Error bounds on the π population of C9 in coumarin

Coumarin, C₉H₆O₂, has the SMILES O=c1ccc2ccccc2o1, whose order numbers its heavy atoms. It is held planar, with these (y, z) in Å: O1 (0.94, 3.69), C2 (0.42, 2.60), C3 (−1.01, 2.34), C4 (−1.50, 1.08), C5 (−0.61, −0.06), C6 (−1.04, −1.40), C7 (−0.12, −2.44), C8 (1.25, −2.15), C9 (1.71, −0.83), C10 (0.77, 0.20), O11 (1.25, 1.48). Hydrogens lie on the outer bisectors, with C–H = 1.09 Å. Ĥ is the Coulomb Hamiltonian of 8 of its 12 valence π electrons (68 electrons in all are frozen) in 8 orbitals: π₃² π₄² π₅² π₆² of Hartree–Fock (RHF) in 6-31G, and the lowest 4 of the 5 virtual π combinations closest to the STO-3G space. Its rounded integrals define a finite-basis problem, not the continuum one. Energies are in mEh, with totals counted from E(RHF) = −493.835 Eh. The Fock levels are π₃ −501 (30% on O11), π₄ −438 (24% on C4), π₅ −351 (32% on C9), π₆ −328 (19% each on C3 and C5), π₇ 121 (25% on C4), π₈ 201 (29% on C10), π₉ 228 (19% on C9) and π₁₀ 340. Percentages are uncertified weights of orbitals on atoms and, below, of vectors in excitations i → a of the RHF determinant (only the largest are listed).

ψ is the lowest of 1764 ¹A′ states (in Cs), and A is the π population of C9, the number of electrons in its atomic orbital. Operators are projected on these states. Atomic orbitals are the valence STO-3G functions, projected on all valence π orbitals, inactive ones included, and Löwdin-orthogonalized. Enclose ⟨A⟩ in ψ from the means E, a and standard deviations σ, Δ of Ĥ, A in trial states φ: the normalized Møller–Plesset wavefunctions through a given order. A sharp floor under the second level may be used. Bounds are rounded outwards. Widths are taken from the printed bounds; other table entries, intermediate steps and diagnostics use unrounded values.

As an exception, ratios quoted in the text come from the printed numbers. Bounds on sin θ and the margin after ± are rounded up, and the worst-case cos θ down.

The one-electron matrix of A has the rounded eigenvalues 0 (×7), 0.776, and the frozen electrons add 0.223. Filling the unrounded ones from either end with 4 pairs gives A₋ = 0.22 ≤ A ≤ A₊ = 1.78. Shell by shell, RHF gives 0.2233 (frozen electrons) + 2×0.0014 (π₃) + 2×0.0848 (π₄) + 2×0.3178 (π₅) + 2×0.0005 (π₆) ≈ 1.032. The determinant's Δ² = 2×0.245² (π₅ → π₉) + 2×0.166² (π₅ → π₈) + 2×0.138² (π₅ → π₁₀) + 2×0.126² (π₄ → π₉) + 2×0.108² (π₅ → π₇) + 2×0.0859² (π₄ → π₈) + … ≈ 0.548², and its σ² = 227² is 5.6% π₅ π₆ → π₈ π₉, 5.5% π₄ π₆ → π₇ π₉ and 5.4% π₃ π₄ → π₇ π₁₀. The second ¹A′ level (52% π₆ → π₇), rounded down, is β = 201. A verified Cholesky factorization of Ĥ − β plus a rank-one term proves that only ψ lies below it (this step needs the whole matrix, and is not timed below).

Write ψ = φ cos θ + χ sin θ, with χ ⊥ φ. Any admixture of levels above β adds to the spread of φ's energy, so (Temple, Eckart) tan θ ≤ σ/(β − E), which for order 1 is 90.49/(201 + 55.4): at worst, sin θ = 0.3329 and cos θ = 0.9429. If B ⪰ 0 has mean b in φ, Cauchy–Schwarz gives ⟨B⟩ ≥ ⟨ψ|B|φ⟩²/b ≥ (b cos θ − Δ sin θ)²/b for a positive bracket (Weinhold). Here a = 1.031 and Δ = 0.5147. For B = A − 0.22 the bracket is 0.811×0.9429 − 0.5147×0.3329 = 0.593, so ⟨A⟩ ≥ 0.22 + 0.593²/0.811 ≈ 0.65. For B = 1.78 − A the bracket is 0.749×0.9429 − 0.5147×0.3329 = 0.535, so ⟨A⟩ ≤ 1.78 − 0.535²/0.749 ≈ 1.40. Without Δ, the bound a ± (A₊ − A₋) sin θ = 1.031 ± 0.520 is 1.4 times as wide.

The same steps for each trial state, with the milliseconds taken to find it, give:
φ | dimension | ms | E | σ | a | Δ | sin θ ≤ | lower | upper
RHF | 1 | <0.1 | 0.0 | 227 | 1.032 | 0.548 | 0.749 | 0.24 | A₊
order 1 | 153 | 3 | −55.4 | 90.5 | 1.031 | 0.515 | 0.333 | 0.65 | 1.40
order 2 | 1195 | 6 | −64.1 | 45.5 | 1.027 | 0.500 | 0.170 | 0.84 | 1.21
order 3 | 1747 | 10 | −66.2 | 24.0 | 1.025 | 0.492 | 0.0894 | 0.93 | 1.12
order 4 | 1764 | 13 | −66.8 | 12.7 | 1.024 | 0.488 | 0.0476 | 0.976 | 1.071
order 6 | 1764 | 20 | −66.9 | 3.53 | 1.023 | 0.486 | 0.0132 | 1.009 | 1.036
order 8 | 1764 | 28 | −67.0 | 0.910 | 1.0227 | 0.485 | 0.00340 | 1.0193 | 1.0260

The RHF value, 1.03213, is first excluded by order 8, and that proves that correlation in this space lowers ⟨A⟩ by 0.0061 to 0.0129. The width at order 8 is 71% of 0.00942, the distance from RHF's 1.03213 to the uncertified true 1.02271.

Diagonalization (uncertified) gives E₀ = −66.96 and ⟨A⟩ = 1.02271, and locates the slack. For some of the trial states, the table compares the bound on sin θ that an exact E₀ would allow with the true value, and then shows what the error χ is made of and how much it changes ⟨A⟩:
φ | E − E₀ | Eckart's √((E − E₀)/(β − E₀)) | true sin θ | χ | unsigned cosine of χ and (A − a)φ | linear term, sin 2θ ⟨χ, Aφ⟩ | ⟨A⟩ − a
order 1 | 12 | 0.21 | 0.14 | 75% doubles | 0.061 | −0.0084 | −0.0085
order 2 | 2.9 | 0.11 | 0.069 | 62% doubles | 0.069 | −0.0048 | −0.0047
order 3 | 0.75 | 0.053 | 0.035 | 54% doubles | 0.063 | −0.0022 | −0.0022
order 4 | 0.20 | 0.028 | 0.018 | 48% doubles | 0.050 | −0.00086 | −0.00086
order 6 | 0.013 | 0.0071 | 0.0044 | 41% doubles | 0.012 | −5.3×10⁻⁵ | −5.3×10⁻⁵

At order 2, the bound on sin θ is 2.5 times the truth: it allows for an error only 268 above E₀, while the root-mean-square excitation is 659. For order 2, (A − a)φ is 94% singles and χ mainly doubles, and taking the two as parallel overstates the linear term 14-fold.

With order 8's sin θ ≤ 0.00340, the same quantity at some other places is bounded too:
place | range | RHF | a | Δ | lower | upper
O1 | [0.58, 1.99] | 1.4099 | 1.4020 | 0.442 | 1.3990 | 1.4051
C2 | [0.67, 1.95] | 0.8166 | 0.8249 | 0.285 | 0.8229 | 0.8269
C3 | [0.07, 1.91] | 1.0835 | 1.0537 | 0.549 | 1.0499 | 1.0574
C4 | [0.05, 1.84] | 0.8811 | 0.9066 | 0.535 | 0.9029 | 0.9103
C5 | [0.34, 1.61] | 1.0713 | 1.0565 | 0.398 | 1.0538 | 1.0593
C6 | [0.21, 1.74] | 0.972 | 0.9831 | 0.474 | 0.9799 | 0.9864
C7 | [0.16, 1.78] | 1.0269 | 1.0144 | 0.503 | 1.0109 | 1.0179

This proves the order C2 < C4 < C6 < C7 < C9 < {C3, C5} < O1.